An SU(N) antiferromagnet on a graph of seven sites and 14 bonds

Each site has one of N colours A, B, …, and Pᵢⱼ swaps two sites. Enclose the lowest eigenvalue E₀ of
  (a) H = P₁₂ + 3P₁₃ + P₁₄ + 3P₁₅ + P₂₆ + P₂₇ + P₃₄ + P₃₅ + 3P₃₇ + P₄₅ + P₄₆ + 3P₄₇ + P₅₆ + P₅₇, with N = 3
  (b) H = 2P₁₂ + P₁₃ + P₁₄ + P₁₅ + P₂₆ + 2P₂₇ + P₃₄ + P₃₅ + P₃₇ + 2P₄₅ + 2P₄₆ + P₄₇ + 2P₅₆ + P₅₇, with N = 3

(a) Each swap is ±1, so E₀ ≥ −22. A group of sites is classified by Young diagrams of at most N rows, written by their row lengths. The sum of the swaps of a new site with the group equals the content of the new box, its column minus its row (Jucys and Murphy). Too few colours forbid the lowest contents. The swaps of two new sites with a group add up to their two contents minus their own swap, which must be 1 if their boxes share a row and −1 if they share a column. Split H into the left sides of
  (1/2)(P₁₂ + P₁₅ + P₂₆ + P₅₆) ≥ −1: adding 1 and 6 to {2, 5} gives at least 1 − 2 − 1 from (1, 1), −1 + 0 − 1 from (2)
  P₁₃ + P₁₄ + P₃₇ + P₄₇ ≥ −2: adding 1 and 7 to {3, 4} gives at least 1 − 2 − 1 from (1, 1), −1 + 0 − 1 from (2)
  (1/2)(P₁₃ + P₁₅ + P₃₄ + P₄₅) ≥ −1: adding 1 and 4 to {3, 5} gives at least 1 − 2 − 1 from (1, 1), −1 + 0 − 1 from (2)
  P₁₃ + P₁₅ + P₃₇ + P₅₇ ≥ −2: adding 1 and 7 to {3, 5} gives at least 1 − 2 − 1 from (1, 1), −1 + 0 − 1 from (2)
  (1/2)(P₁₂ + P₁₃ + P₁₅) ≥ −1: site 1's box has content at least 1 − N = −2
  (1/2)(P₂₆ + P₂₇ + P₄₆ + P₄₇) ≥ −1: adding 2 and 4 to {6, 7} gives at least 1 − 2 − 1 from (1, 1), −1 + 0 − 1 from (2)
  (1/2)(P₃₅ + P₃₇ + P₄₅ + P₄₇) ≥ −1: adding 3 and 4 to {5, 7} gives at least 1 − 2 − 1 from (1, 1), −1 + 0 − 1 from (2)
  (1/2)(P₃₄ + P₄₆ + P₄₇) ≥ −1: site 4's box has content at least −2
  (1/2)(P₁₅ + P₃₅ + P₅₆) ≥ −1: site 5's box has content at least −2
  (1/2)(P₂₇ + P₃₇ + P₄₇) ≥ −1: site 7's box has content at least −2
The shared terms add up: 1/2 + 1/2 = 1 for P₁₂, P₂₆, P₅₆, P₃₄, P₄₅, P₂₇, P₄₆, P₃₅; 1/2 + 1/2 + 1 + 1/2 + 1/2 = 3 for P₁₅; 1 + 1/2 + 1 + 1/2 = 3 for P₁₃; 1 + 1 + 1/2 + 1/2 = 3 for P₃₇; 1 + 1/2 + 1/2 + 1/2 + 1/2 = 3 for P₄₇. So E₀ ≥ −12.

For an upper bound, take the antisymmetric states of colours AB on sites 1 and 5; AC on sites 2 and 6; ABC on sites 3, 4 and 7. A swap is −1 within a group, and between groups its mean is the chance that the two colours agree. So ⟨H⟩ = 1/4 + 3·(1/3) + 1/3 + 3·(−1) − 1 + 1/3 − 1 + 1/3 + 3·(−1) + 1/3 + 1/3 + 3·(−1) + 1/4 + 1/3 = −15/2 = −7.5.

Hence −12 ≤ E₀ ≤ −7.5, a gap of 30% of the trial energy's depth below the spectrum's mean (at 22/3). Numerically (uncertified) E₀ ≈ −9.4893, so the lower bound has 56% of the slack.

(b) Each swap is ±1, so E₀ ≥ −19. Split H into the left sides of
  P₁₂ + P₁₃ + P₂₇ + P₃₇ ≥ −2: adding 1 and 7 to {2, 3} gives at least 1 − 2 − 1 from (1, 1), −1 + 0 − 1 from (2)
  (1/4)(P₁₄ + P₁₅ + P₄₆ + P₅₆) ≥ −1/2: adding 1 and 6 to {4, 5} gives at least 1 − 2 − 1 from (1, 1), −1 + 0 − 1 from (2)
  (1/2)(P₁₂ + P₂₆ + P₂₇ + P₁₄ + P₄₆ + P₄₇) ≥ −3/2: adding 2 and 4 to {1, 6, 7} gives at least 1 + 2 − 1 from (1, 1, 1), 0 − 2 − 1 from (2, 1), −1 + 0 − 1 from (3)
  (1/2)(P₁₂ + P₂₆ + P₂₇ + P₁₅ + P₅₆ + P₅₇) ≥ −3/2: adding 2 and 5 to {1, 6, 7} gives at least 1 + 2 − 1 from (1, 1, 1), 0 − 2 − 1 from (2, 1), −1 + 0 − 1 from (3)
  (1/4)(P₄₆ + P₄₇ + P₅₆ + P₅₇) ≥ −1/2: adding 4 and 5 to {6, 7} gives at least 1 − 2 − 1 from (1, 1), −1 + 0 − 1 from (2)
  (3/4)(P₃₄ + P₄₅ + P₄₆) ≥ −3/2: site 4's box has content at least −2
  (1/4)(P₁₄ + P₃₄ + P₄₅ + P₄₆ + P₄₇) ≥ −1/2: site 4's box has content at least −2
  (3/4)(P₃₅ + P₄₅ + P₅₆) ≥ −3/2: site 5's box has content at least −2
  (1/4)(P₁₅ + P₃₅ + P₄₅ + P₅₆ + P₅₇) ≥ −1/2: site 5's box has content at least −2
Here 1 + 1/2 + 1/2 = 2 for P₁₂, P₂₇; 1/4 + 1/2 + 1/4 = 1 for P₁₄, P₁₅; 1/4 + 1/2 + 1/4 + 3/4 + 1/4 = 2 for P₄₆, P₅₆; 1/2 + 1/2 = 1 for P₂₆; 1/2 + 1/4 + 1/4 = 1 for P₄₇, P₅₇; 3/4 + 1/4 = 1 for P₃₄, P₃₅; 3/4 + 1/4 + 3/4 + 1/4 = 2 for P₄₅. So E₀ ≥ −10.

For an upper bound, take the antisymmetric states of colours ABC on sites 1, 2 and 7; A on site 3; ABC on sites 4, 5 and 6. So ⟨H⟩ = 2·(−1) + 1/3 + 1/3 + 1/3 + 1/3 + 2·(−1) + 1/3 + 1/3 + 1/3 + 2·(−1) + 2·(−1) + 1/3 + 2·(−1) + 1/3 = −7.

Hence −10 ≤ E₀ ≤ −7, a gap of 23% of the trial energy's depth below the spectrum's mean (at 19/3). Numerically E₀ ≈ −7.6450, so the lower bound has 79% of the slack.